Lattice gas on the hcp lattice, with a hard core, V₅, V₆ and V₇

The infinite hcp lattice consists of the integer points (x, y, z) with x − y ≡ 0 mod 3 for even z and x − y ≡ 1 mod 3 for odd z, with metric R² = x² + xy + y² + 2z². Each site has an occupation n = 0 or 1, and H = Σ V nᵢnⱼ, counting each pair once, with couplings labelled by symmetry class. No two particles may form a pair of class 1, 1′, 2, 3, 4 or 4′.

class | R² | example | pairs per site
1 | 3 | (0,0,0) to (1,1,0), Δz = 0 | 3
1′ | 3 | (0,0,0) to (1,0,1), Δz = ±1 | 3
2 | 6 | (0,0,0) to (0,2,1) | 3
3 | 8 | (0,0,0) to (0,0,2) | 1
4 | 9 | (0,0,0) to (2,1,1), Δz = ±1 | 6
4′ | 9 | (0,0,0) to (3,0,0), Δz = 0 | 3
5 | 11 | (0,0,0) to (1,1,2) | 6
6 | 12 | (0,0,0) to (2,2,0) | 3
7 | 15 | (0,0,0) to (1,3,1) | 6

Bound the least energy per site E₀ at each density θ from 0 to close packing, for (V₅, V₆, V₇) = (−5, 4, −1), (20, −11, 20), (−3, 1, 1), (12, 2, 5) and (6, 3, 4).

With spatial averages θ = ⟨n⟩ and P = ⟨nᵢnⱼ⟩, the energy per site is E = 6V₅P₅ + 3V₆P₆ + 6V₇P₇. An inequality that holds in every state of a small cluster can be averaged over all the cluster's symmetry images. That makes it a linear constraint on these moments in any configuration, periodic or not. Below, a, b, c, … are the values on a cluster's sites, in order, and brackets give the classes of their pairs. Coexisting domains of two structures attain the chord between their points (θ, E). Kanamori's method proves a chord to be E₀ by writing E minus the chord as a sum of nonnegative terms.

For (−5, 4, −1), E = −30P₅ + 12P₆ − 6P₇. A search of periodic cells suggests these structures, with moments (θ, P₅, P₆, P₇):
I: the empty lattice; (0, 0, 0, 0); E = 0
II: particles only where 6x + 4y + 5z ≡ 0, 17 mod 20 (20-site cell, space group P-1); (1/10, 1/30, 1/30, 1/60); E = −7/10
III: particles only at (0,0,0), with periods (1,1,2), (1,1,−2), (−2,4,0) (8-site cell, space group Fmm2); (1/8, 1/24, 1/8, 0); E = 1/4

On the 7-site cluster a (2,−1,0), b (0,0,0), c (3,0,0), d (−1,2,0), e (2,2,0), f (0,3,0), g (1,1,2) [ab, ac, ad, ae, bc, bd, bf, ce, cf, de, df, ef excluded; ag, bg, cg, dg, eg, fg in class 5; af, be, cd in 6], the integer N = a+b+c+d+e+f−g has ⟨N⟩ = 5θ and ⟨N²⟩ = 7θ − 12P₅ + 6P₆, so N(N−1) ≥ 0 gives L₁ = θ − 6P₅ + 3P₆ ≥ 0.
On the 5-site cluster a (−1,1,−1), b (3,0,0), c (2,2,0), d (1,0,1), e (0,2,1) [bc, bd, be, cd, ce, de excluded; ad, ae in 5; ab, ac in 7], L₂ = ⟨a(1−b)(1−c)(1−d)(1−e)⟩ = θ − 2P₅ − 2P₇ ≥ 0.
Chord I–II is exact, as E + 7θ = 4L₁ + 3L₂ ≥ 0.
On the tetrahedron a (0,0,0), b (3,0,0), c (1,1,0), d (2,−1,2) [ab, ac, bc excluded; ad, bd, cd in 5], N = a+b+c−d has ⟨N⟩ = 2θ and ⟨N²⟩ = 4θ − 6P₅, so N(N−1) ≥ 0 gives L₃ = θ − 3P₅ ≥ 0.
On a (−1,1,−1), b (1,3,−1), c (2,−1,0), d (0,0,0), e (3,0,0), f (2,2,0), g (1,0,1), k (2,1,1), l (0,2,1), add these lines, whose means follow the arrows:
  2(a + b) → 4θ
  −(al + bl) − 2(ag + bk) → −6P₅
  −2ab → −2P₆
  −2(ae + af + bc + bd) → −8P₇
Over 25 allowed states the least sum is 0, so L₄ = 2θ − 3P₅ − P₆ − 4P₇ ≥ 0.
On a (2,−1,0), b (0,0,0), c (3,0,0), d (1,1,0), e (−1,2,0), f (2,2,0), g (0,3,0), k (1,0,1), l (−1,1,1), m (2,1,1), o (0,2,1), p (1,3,1) [58 pairs excluded; ag, bf, ce, lp in 6; ap, bp, cl, fl in 7], N = a+b+c+d+e+f+g+k+l+m+o+p has ⟨N⟩ = 12θ and ⟨N²⟩ = 12θ + 8P₆ + 8P₇, so (N−1)(N−2) ≥ 0 gives L₅ = 1 − 12θ + 4P₆ + 4P₇ ≥ 0.
Chord II–III is exact, as E − (38θ − 9/2) = 4L₃ + 6L₄ + (9/2)L₅ ≥ 0.
On (0,0,0), (2,2,0), (−1,1,1) [ac excluded; ab in 6; bc in 7], (a−b+c)(a−b+c−1) ≥ 0 gives L₆ = θ − P₆ − P₇ ≥ 0.
Also 1/8 − θ = (1/8)L₅ + (1/2)L₆, so III is close-packed.

So at chemical potential μ the ground state has θ = 1/10 for −7 < μ < 38. A linear program at fixed θ also bounds E₀, starting from the range that the one-site moment leaves each term alone (Fréchet's inequalities). The table gives its bound at the θ of II and III as larger clusters are admitted, and the worst gap there, relative to |E| = 7/10 of II.

θ | 1/10 | 1/8 | gap
each term alone (Fréchet) | −18/5 | −9/2 | 679%
plus L on ≤ 3 sites | −18/5 | −9/2 | 679%
plus L on ≤ 4 sites | −8/5 | −2 | 321%
plus L on ≤ 5 sites | −11/10 | −11/8 | 232%
plus L on ≤ 7 sites | −7/10 | −7/8 | 161%
plus L on ≤ 9 sites | −7/10 | −7/8 | 161%
plus L on ≤ 12 sites | −7/10 | 1/4 | 0

For (20, −11, 20), E = 120P₅ − 33P₆ + 120P₇. The candidates are:
I: θ = 0, E = 0
IV: particles only at (0,0,0), (0,2,3), with periods (2,2,0), (−2,4,0), (0,0,6) (24-site cell, space group P6₃/mmc); (1/12, 0, 1/12, 0); E = −11/4
III: θ = 1/8, E = 7/8

Chord I–IV is exact, as E + 33θ = 33L₆ + 120P₅ + 153P₇ ≥ 0.
On a (1,0,−1), b (−1,1,−1), c (2,1,−1), d (0,2,−1), e (2,−1,0), f (0,0,0), g (3,0,0), k (1,1,0), l (−1,2,0), m (2,2,0), o (0,3,0), p (1,0,1), r (−1,1,1), s (2,1,1), t (0,2,1), u (1,3,1), add:
  u − (a + b + c + d + e + f + g + k + l + m + o + p + s + t) → −13θ
  2ar + as + at + bp + bt + cp + ct + cu + dp + ds + du → 12P₅
  eo + fm + gl − 2ru → P₆
  bg + bm − (eu + fu) → 0, in class 7
  bs − au → 0, in a further class 8, with R² = 17
Over 46 allowed states the least sum is −1, so L₇ = 1 − 13θ + 12P₅ + P₆ ≥ 0.
Chord IV–III is exact, as E − (87θ − 10) = 43L₆ + 10L₇ + 163P₇ ≥ 0.
So θ = 1/12 for −33 < μ < 87.

For (−3, 1, 1), E = −18P₅ + 3P₆ + 6P₇. The candidates are:
I: θ = 0, E = 0
V: particles only at (1,0,1), with periods (1,1,2), (1,1,−2), (−4,5,0) (12-site cell, space group Cm); (1/12, 1/36, 1/36, 0); E = −5/12
III: θ = 1/8, E = −3/8

Chord I–V is exact, as E + 5θ = L₁ + 4L₃ + 6P₇ ≥ 0.
On a (3,−3,0), b (1,−2,0), c (4,−2,0), d (−1,−1,0), e (2,−1,0), f (0,0,0), g (3,0,0), k (−2,1,0), l (1,1,0), m (−1,2,0), o (2,2,0), p (0,3,0), r (2,−2,1), s (0,−1,1), t (3,−1,1), u (1,0,1), v (−1,1,1), w (2,1,1), β (0,2,1), γ (2,−1,2), ζ (0,0,2), η (1,1,2), add:
  4(γ + ζ + η) − 2(b + e + f + g + l + m + r + s + t + u + v + w + β) → −14θ
  −(aγ + cγ + dζ + kζ + oη + pη) − 2(bγ + bζ + gγ + gη + mζ + mη) − 4(eζ + eη + fγ + fη + lγ + lζ) → −42P₅
  2(bg + bm + gm + rβ + sw + tv) + al + cf + dl + ek + ep + fo − 2(ad + co + kp) → 12P₆
  2(aw + bw + bβ + cs + dβ + gs + gv + kr + mr + mt + ov + pt) → 24P₇
  aζ + cη + dγ + kη + oγ + pζ − 2(bη + gζ + mγ) → 0, in class 8
Over 242 allowed states the least sum is −2, so L₈ = 1 − 7θ − 21P₅ + 6P₆ + 12P₇ ≥ 0.
Chord V–III is exact, as E − (θ − 1/2) = (5/2)L₃ + (1/2)L₈ ≥ 0.
So θ = 1/12 for −5 < μ < 1. At θ = 1/12 the linear program's bound, with Fréchet's inequalities always kept, drops from −5/12 to −25/52 without L₃. No other single L matters there.

For (12, 2, 5), E = 72P₅ + 6P₆ + 30P₇. The candidates are:
I: θ = 0, E = 0
VI: particles only where 4x − y + 6z ≡ 1 mod 24 (16-site cell, space group Fmm2); (1/16, 0, 0, 0); E = 0
IV: θ = 1/12, E = 1/2
III: θ = 1/8, E = 15/4

Chord I–VI is exact, as E = 72P₅ + 6P₆ + 30P₇ ≥ 0.
On a (2,−1,0), b (0,0,0), c (3,0,0), d (1,1,0), e (−1,2,0), f (2,2,0), g (0,3,0), k (2,−2,1), l (0,−1,1), m (3,−1,1), o (1,0,1), p (−1,1,1), r (2,1,1), s (0,2,1), t (2,−1,2), u (0,0,2), v (3,0,2), w (1,1,2), β (−1,2,2), add:
  −2(a + b + c + d + e + k + l + m + o + p + r + s + t + u + w) → −30θ
  2(au + av + aw + bt + bw + bβ + ct + cw + dt + du + eu + ew + fv + gβ) + dv + dβ → 30P₅
  2(ce + ks + lr + mp) − 2vβ → 6P₆
  2(cl + cp + ek + em + kβ + lv) → 12P₇
  2(cu + et) − 2(fβ + gv) → 0, in class 8
Over 95 allowed states the least sum is −2, so L₉ = 1 − 15θ + 15P₅ + 3P₆ + 6P₇ ≥ 0.
On a cluster of 26 sites, optimized weights (not listed), checked on all 607 allowed states, give L₁₀ = 5 − 77θ + 66P₅ + 23P₆ + 36P₇ ≥ 0.
Chord VI–IV is not proved: E − (24θ − 30/19) = (15/19)L₉ + (3/19)L₁₀ + (945/19)P₅ + (372/19)P₇ ≥ 0 falls 3/38 short, at moments (4/57, 0, 1/57, 0) for which no structure was found.
Chord IV–III is exact, as E − (78θ − 6) = 6L₇ + 30P₇ ≥ 0.
At θ = 1/8 the linear program's bound drops from 15/4 to 63/20 without L₇. No other single L matters there.

For (6, 3, 4), E = 36P₅ + 9P₆ + 24P₇. The candidates are:
I: θ = 0, E = 0
VI: θ = 1/16, E = 0
VII: particles only at (0,0,0), with periods (1,1,2), (−2,4,0), (3,0,−2) (12-site cell, space group P1); (1/12, 1/72, 1/36, 0); E = 3/4
III: θ = 1/8, E = 21/8

Chord I–VI is exact, as E = 36P₅ + 9P₆ + 24P₇ ≥ 0.
Chord VI–VII is not proved: E − (36θ − 45/19) = (45/38)L₉ + (9/38)L₁₀ + (99/38)P₅ + (159/19)P₇ ≥ 0 falls 9/76 short, at moments (4/57, 0, 1/57, 0) for which no structure was found.
On a (2,−1,0), b (0,0,0), c (3,0,0), d (1,1,0), e (−1,2,0), f (2,2,0), g (0,3,0), k (2,−2,1), l (0,−1,1), m (3,−1,1), o (1,0,1), p (4,0,1), r (−1,1,1), s (2,1,1), t (0,2,1), u (3,2,1), v (1,3,1), w (2,−1,2), β (0,0,2), γ (3,0,2), ζ (1,1,2), η (−1,2,2), κ (2,2,2), ξ (0,3,2), add:
  −(a + b + c + e + f + g + k + l + p + r + u + v + w + β + γ + η + κ + ξ) − 2(d + m + o + s + t + ζ) → −30θ
  aβ + aγ + aζ + bw + bζ + bη + cw + cζ + cκ + dw + dβ + dγ + dη + dκ + dξ + eβ + eζ + eξ + fγ + fζ + fξ + gζ + gη + gκ → 24P₅
  kt + ls + mr + mv + ou + pt → 6P₆
  au + cl + ek + em + gm + gp + kη + lγ + mη + mξ + pξ + uw → 12P₇
Over 202 allowed states the least sum is −2, so L₁₁ = 1 − 15θ + 12P₅ + 3P₆ + 6P₇ ≥ 0.
Chord VII–III is exact, as E − (45θ − 3) = 3L₁₁ + 6P₇ ≥ 0.

The searches whose results were kept took 2 s.